The three lowest ¹D levels of Li⁺, with the repulsion screened at κ = 0.1

Two electrons move in continuous space around a fixed nucleus of charge 3. In atomic units,
H = p₁²/2 + p₂²/2 − 3/r₁ − 3/r₂ + exp(−0.1r₁₂)/r₁₂.
The ¹D sector has L = 2, even parity and symmetry in the positions of 1 and 2. Its continuum starts at E∞ = −4.5, the 1s energy of Li²⁺. Enclose its lowest levels E₁ ≤ E₂ ≤ E₃, relative to the binding energies Bₖ = E∞ − Eₖ, taking the bound on E₄ from a homotopy.

Bounds and the final ranges are rounded outwards (lower ends down, upper ends up), but Ritz values along the path to the nearest. Gaps, shortfalls and margins come from the printed numbers, unless stated otherwise.

The start. Dropping exp(−0.1r₁₂)/r₁₂ leaves the hydrogenic H(0), whose lowest ¹D levels are at least −5.0000 (1s3d), −4.7813 (1s4d), −4.6800 (1s5d), −4.6250 (1s6d), −4.5919 (1s7d), −4.5704 (1s8d), −4.5556 (1s9d), −4.5450 (1s10d), −4.5372 (1s11d), −4.5313 (1s12d) and −4.5267 (1s13d).

The homotopy. H(t) = H(0) + t × exp(−0.1r₁₂)/r₁₂ increases with t, so a lower bound on a level holds for all later t. Each step picks a t at which level j is still under the known bound ρ on level j + 1, and bounds level j by Temple's inequality, Eⱼ ≥ ⟨H⟩ − σ²/(ρ − ⟨H⟩), for a function of 179 terms with variance σ². It starts from H(0)'s level 6, and rounds each bound down:
t | known | ⟨H(t)⟩ | σ² | new
1 | E₆ ≥ −4.5704 | −4.57459 | 7.90e-7 | E₅ ≥ −4.5748
1 | E₅ ≥ −4.5748 | −4.59664 | 1.50e-5 | E₄ ≥ −4.5974
So the index falls from 6 to 4, and that level's Ritz value at t = 1 is −4.5973.

The lowest Ritz values along the path, in the homotopy's space of 179 terms:
t | E₁ | E₂ | E₃ | E₄ | E₅
0 | −5.0000 | −4.7813 | −4.6800 | −4.6250 | −4.5918
0.25 | −4.9409 | −4.7540 | −4.6659 | −4.6171 | −4.5870
0.5 | −4.8882 | −4.7298 | −4.6533 | −4.6099 | −4.5826
0.75 | −4.8416 | −4.7083 | −4.6420 | −4.6033 | −4.5784
1 | −4.8009 | −4.6894 | −4.6319 | −4.5973 | −4.5746

Temple and Lehmann. Take the bound on E₄ as ρ = −4.5974. No level lies between E₃ and ρ, so (H − E₃)(H + 4.5974) ≥ 0. Any ψ with ⟨H⟩ < −4.5974 and variance σ² then gives E₃ ≥ ⟨H⟩ − σ²/(−4.5974 − ⟨H⟩). Temple's bound uses the third Rayleigh–Ritz function, and Lehmann's the function that maximizes the right-hand side, among
ψ = [w₂²P(Ω) + w₁w₂P(Ω − 2) + w₁²P(Ω − 4)] exp(−3r₁ − 0.4r₂) + [w₂²P(Ω − 2) + w₁w₂P(Ω − 3)] exp(−3r₁ − 3r₂) + (1 ↔ 2),
where wⱼ = xⱼ + iyⱼ, and each P(n) is any polynomial of degree n in r₁, r₂, r₁₂ (absent for n < 0). The table gives the Ritz upper bound, that function's variance, the two lower bounds, and the gap from Lehmann to Ritz.
Ω | terms | Ritz | σ² | Temple | Lehmann | gap/B₃ | seconds
1 | 4 | −0.22 | 6.81 | – | – | – | 0.04
2 | 12 | −4.62914 | 3.77e-4 | −4.642 | −4.6386 | 0.072 | 0.1
3 | 29 | −4.63178 | 3.81e-4 | −4.643 | −4.6339 | 0.016 | 0.2
4 | 59 | −4.63182 | 1.78e-4 | −4.6370 | −4.63229 | 0.0036 | 0.6
5 | 107 | −4.631874 | 2.96e-5 | −4.63274 | −4.63200 | 9.6e-4 | 1
6 | 177 | −4.6318807 | 3.16e-6 | −4.631973 | −4.631917 | 2.8e-4 | 3
Up to Ω = 1 the Ritz value exceeds −4.5974, so no lower bound is given. Interval arithmetic certifies −4.631917 ≤ E₃ ≤ −4.6318807, and the upper bound gives the scale B₃ ≈ 0.1319.

A certificate of 10 terms:
ψ = (1 − 0.115r₂ + 0.00671r₁₂ − 0.0245r₂² − 0.00137r₂r₁₂ + 0.00231r₂³ + 0.0000204r₁₂³) w₂² exp(−3r₁ − 0.4r₂) + (−0.00113) w₁w₂ exp(−3r₁ − 0.4r₂) + (−0.454r₁ + 1.4r₁₂) w₂² exp(−3r₁ − 3r₂) + (1 ↔ 2)
has ⟨H⟩ ≈ −4.62324 and σ² ≈ 2.78e-4. Subtracting 2.78e-4/0.02584 gives E₃ ≥ −4.6340, which is 0.016 B₃ short of the upper bound. Refitting without each term in turn, with unrounded coefficients, multiplies the shortfall by 1.4, 1.0, 1.1, 1.1, 1.1, 2.2, 1.1, 1.0, 1.0, 1.3.

Uncertified moments of three trial functions for E₃, where a cusp is the mean logarithmic slope of ψ at contact:
function | Ritz, Ω = 2 | Lehmann, Ω = 2 | Ritz, Ω = 6
⟨r₁⟩ = ⟨r₂⟩ | 9.104 | 9.231 | 7.796
⟨r₁₂⟩ | 17.72 | 17.97 | 15.10
⟨1/r₁₂⟩ | 0.07339 | 0.06819 | 0.09184
cusp in r₁ (Kato's value: −3) | −3.000 | −3.000 | −3.000

Level 2. The lower bound on E₃, rounded down, now serves as ρ = −4.632, with
ψ = [w₂²P(Ω) + w₁w₂P(Ω − 2) + w₁²P(Ω − 4)] exp(−3r₁ − 0.5r₂) + [w₂²P(Ω − 2) + w₁w₂P(Ω − 3)] exp(−3r₁ − 3r₂) + (1 ↔ 2).
Ω | terms | Ritz | σ² | Temple | Lehmann | gap/B₂ | seconds
1 | 4 | −4.687 | 6.66e-4 | −4.700 | −4.700 | 0.069 | 0.04
2 | 12 | −4.6892 | 8.14e-4 | −4.704 | −4.6944 | 0.027 | 0.1
3 | 29 | −4.68933 | 3.57e-4 | −4.6956 | −4.68964 | 0.0016 | 0.3
4 | 59 | −4.68937 | 7.37e-5 | −4.6907 | −4.68955 | 9.5e-4 | 0.6
5 | 107 | −4.689376 | 1.02e-5 | −4.68956 | −4.689444 | 3.6e-4 | 1
6 | 177 | −4.6893770 | 1.06e-6 | −4.689396 | −4.6893864 | 5.0e-5 | 3
So −4.6893864 ≤ E₂ ≤ −4.6893770, and the upper bound gives the scale B₂ ≈ 0.1894.

A certificate of 9 terms:
ψ = (1 − 0.739r₂ + 0.0221r₁₂ + 0.32r₂² − 0.00244r₁r₂ + 0.00245r₁r₁₂ − 0.00147r₁₂² − 0.0317r₂³) w₂² exp(−3r₁ − 0.5r₂) + (−3.28r₂) w₂² exp(−3r₁ − 3r₂) + (1 ↔ 2)
has ⟨H⟩ ≈ −4.656056 and σ² ≈ 8.088e-4. Subtracting 8.088e-4/0.024056 gives E₂ ≥ −4.68968, which is 0.0016 B₂ short of the upper bound. Refitted without each term in turn, the shortfall grows by factors of 1.2, 2.1, 1.3, 7.5, 1.0, 1.0, 1.3, 16, 1.2.

What mattered for E₂. With the space at Ω = 5 restricted in one way at a time, the unrounded bounds lie this far from the unrounded Ritz value at Ω = 6, in units of B₂:
restriction | terms | Ritz above | Lehmann below
full space | 107 | 2.7e-6 | 3.5e-4
without exp(−3r₁ − 3r₂) | 80 | 1.0e-4 | 8.9e-4
no r₁₂ in P | 48 | 3.5e-4 | 0.0013
even powers of r₁₂ in P | 68 | 6.0e-5 | 9.4e-4
P linear in r₁₂ | 78 | 8.0e-6 | 7.0e-4
P quadratic in r₁₂ | 95 | 2.9e-6 | 4.0e-4
only the factor w₂² | 76 | 4.3e-5 | 7.6e-4

Level 1. The lower bound on E₂, rounded down, now serves as ρ = −4.69, with
ψ = [w₂²P(Ω) + w₁w₂P(Ω − 2) + w₁²P(Ω − 4)] exp(−3r₁ − 1.1r₂) + [w₂²P(Ω − 2) + w₁w₂P(Ω − 3)] exp(−3r₁ − 3r₂) + (1 ↔ 2).
Ω | terms | Ritz | σ² | Temple | Lehmann | gap/B₁ | seconds
0 | 1 | −4.713 | 0.0559 | −7.2 | −7.2 | 8.3 | 0.02
1 | 4 | −4.787 | 0.00922 | −4.883 | −4.842 | 0.18 | 0.02
2 | 12 | −4.7992 | 0.00261 | −4.824 | −4.8053 | 0.020 | 0.09
3 | 29 | −4.80078 | 3.58e-4 | −4.8041 | −4.80145 | 0.0022 | 0.2
4 | 59 | −4.800908 | 3.03e-5 | −4.80119 | −4.800958 | 1.7e-4 | 0.4
5 | 107 | −4.8009149 | 1.84e-6 | −4.800932 | −4.8009188 | 1.3e-5 | 1
6 | 177 | −4.80091524 | 1.22e-7 | −4.8009164 | −4.80091558 | 1.1e-6 | 3
At Ω = 2, by the unrounded values, Lehmann gives up about 0.0016 in ⟨H⟩ to cut σ² from 0.00261 to 8.11e-4. So −4.80091558 ≤ E₁ ≤ −4.80091524, and the upper bound gives the scale B₁ ≈ 0.3009.

A certificate of 8 terms:
ψ = (1 + 0.683r₂ − 0.235r₁r₂ + 0.234r₁r₁₂ + 0.0385r₂³ + 0.0376r₁r₂r₁₂ − 0.0374r₁r₁₂²) w₂² exp(−3r₁ − 1.1r₂) + (−0.0705) w₁w₂ exp(−3r₁ − 1.1r₂) + (1 ↔ 2)
has ⟨H⟩ ≈ −4.80018 and σ² ≈ 4.22e-4. Subtracting 4.22e-4/0.11018 gives E₁ ≥ −4.8041, which is 0.011 B₁ short of the upper bound. Refitted without each term in turn, the shortfall grows by factors of 6.3, 5.9, 2.6, 2.6, 9.8, 1.5, 1.5, 1.5.

Where the slack in E₁ is. By quadrature, each range of the larger distance holds these shares of the Ritz function's probability and variance:
max(r₁, r₂) | probability at Ω = 5 | σ² at Ω = 2 | σ² at Ω = 5
below 0.2 | < 0.1% | 0.4% | 3.3%
0.2 to 0.9 | < 0.1% | 50.7% | 50.8%
0.9 to 5 | 54.1% | 39.4% | 39.1%
5 to 10 | 44.5% | 8.3% | 3.9%
above 10 | 1.4% | 1.2% | 2.9%

What the starting level buys:
start at t = 0 | steps in t | E₄ ≥ | margin over E₃'s upper bound, in B₃
E₄ ≥ −4.625 | none | −4.625 | 0.052
E₅ ≥ −4.5919 | 1 | −4.5975 | 0.26
E₆ ≥ −4.5704 | 1, 1 | −4.5974 | 0.26
E₇ ≥ −4.5556 | 1, 1, 1 | −4.5974 | 0.26
E₈ ≥ −4.545 | 1, 1, 1, 1 | −4.5974 | 0.26
E₉ ≥ −4.5372 | 1, 1, 1, 1, 1 | −4.5974 | 0.26
E₁₀ ≥ −4.5313 | 1, 1, 1, 1, 1, 1 | −4.5974 | 0.26
E₁₁ ≥ −4.5267 | 1, 1, 1, 1, 1, 1, 1 | −4.5974 | 0.26

What follows. One unit of energy is about 27.211 eV, and the approximate values come from the lower ends. The last 2 columns show how far each lower bound falls short of the best upper one, divided by that level's scale.
k | Bₖ | ≈ Bₖ in eV | H(0) | Lehmann
1 | 0.30091524 to 0.30091558 | 8.19 | 0.66 | 1.1e-6
2 | 0.1893770 to 0.1893864 | 5.15 | 0.49 | 5.0e-5
3 | 0.1318807 to 0.1319170 | 3.59 | 0.36 | 2.8e-4
The fourth ¹D level is bound by at most 0.098.